Cluster expansion of a lattice gas on the bcc lattice: how to share the energy among clusters

The infinite bcc lattice consists of the integer points (x, y, z) with all three coordinates even or all odd, with metric R² = x² + y² + z². Each site has an occupation n = 0 or 1, and H = Σ V nᵢnⱼ + Σ W nᵢnⱼnₖ − Σ μ nᵢ, counting each pair once, with couplings labelled by symmetry class. W acts on every image of the triangle (0,0,0), (2,0,0), (1,1,1) (12 per site).

class | R² | example | pairs per site
1 | 3 | (0,0,0) to (1,1,1) | 4
2 | 4 | (0,0,0) to (2,0,0) | 3

Bound the ground-state energy per site, E₀, for (V₁, V₂, W, μ) = (4, −1, 1, 24), (6, 3, −1, 10) and (3, 2, 1, 41).

Lower bounds given as decimals are rounded down. Gaps come from the printed bounds.

With spatial averages θ = ⟨n⟩, P = ⟨nᵢnⱼ⟩ and T = ⟨nᵢnⱼnₖ⟩, the energy per site is E = 4V₁P₁ + 3V₂P₂ + 12WT − μθ. If a cluster's energy ε averages to E over its symmetry images, then E₀ ≥ min ε. Equal shares divide each coefficient by the number of such terms in the cluster. Optimized shares, from a linear program, move weight between terms that are congruent under the lattice's symmetries. Consistent marginals also allow differences of congruent products that are not in H, which average to zero too. Every bound is checked exactly on all states. The clusters need not be nested, and a site's letter also stands for its value.

sites | cluster | terms in θ, P₁, P₂, T | states up to symmetry
9 | a (0,0,0), b (2,0,0), c (0,2,0), d (2,2,0), e (1,1,1), f (0,0,2), g (2,0,2), k (0,2,2), l (2,2,2) | 9, 8, 12, 12 | 44
10 | a (1,−1,−1), b (1,1,−1), c (0,0,0), d (2,0,0), e (0,2,0), f (2,2,0), g (1,−1,1), k (1,1,1), l (0,0,2), m (2,0,2) | 10, 16, 11, 28 | 336
13 | a (0,0,0), b (2,0,0), c (0,2,0), d (2,2,0), e (1,−1,1), f (−1,1,1), g (1,1,1), k (3,1,1), l (1,3,1), m (0,0,2), o (2,0,2), p (0,2,2), r (2,2,2) | 13, 24, 16, 44 | 708

For (4, −1, 1, 24), take particles only where x ≡ 0 mod 2 (2-site cell, B2 order). Its moments (θ, P₁, P₂, T) are (1/2, 0, 1/2, 0), so E₀ ≤ −27/2. The table gives a lowest state of each cluster under equal shares, and its lower bounds. Gaps, in brackets, are relative to the ordering energy (a uniformly random configuration’s energy minus this one’s), −29/4 + 27/2 = 25/4. Consistent marginals gain nothing over optimized shares on these clusters.

sites | lowest state | equal | optimized
9 | 111101111 | −73/3 (173%) | −27/2
10 | 0011110011 | −897/55 (45%) | −27/2
13 | 1111000001111 | −885/52 (56%) | −27/2

So E₀ = −27/2. On 9 sites equal shares pick 111101111, which, averaged over the cluster's symmetries, gives ⟨e⟩ = 0 but ⟨a⟩ = 1, although these are congruent.

For (6, 3, −1, 10), take particles only where x + y + z ≡ 0 mod 4 (4-site cell, D0₃ order). Its moments are (1/4, 0, 0, 0), so E₀ ≤ −5/2. Gaps, in brackets, are relative to the ordering energy, 7/4 + 5/2 = 17/4. Consistent marginals gain nothing over optimized shares on these clusters.

sites | lowest state | equal | optimized
9 | 011001001 | −40/9 (46%) | −10/3 (20%)
10 | 1000110011 | −37/11 (20%) | −5/2
13 | 0000110110000 | −40/13 (14%) | −5/2

So E₀ = −5/2.

For (3, 2, 1, 41), take vacancies only where x + y + z ≡ 0 mod 4 (4-site cell, D0₃ order). Its moments are (3/4, 1/2, 1/2, 1/4), so E₀ ≤ −75/4. Gaps, in brackets, are relative to the ordering energy, −29/2 + 75/4 = 17/4. Consistent marginals gain nothing over optimized shares on these clusters.

sites | lowest state | equal | optimized
9 | 111101111 | −274/9 (275%) | −64/3 (61%)
10 | 1011110011 | −22.954 (99%) | −75/4
13 | 0110110111001 | −276/13 (58%) | −75/4

So E₀ = −75/4.

The linear programs for the two largest clusters took 0.2 s on 10 sites and 0.5 s on 13 sites.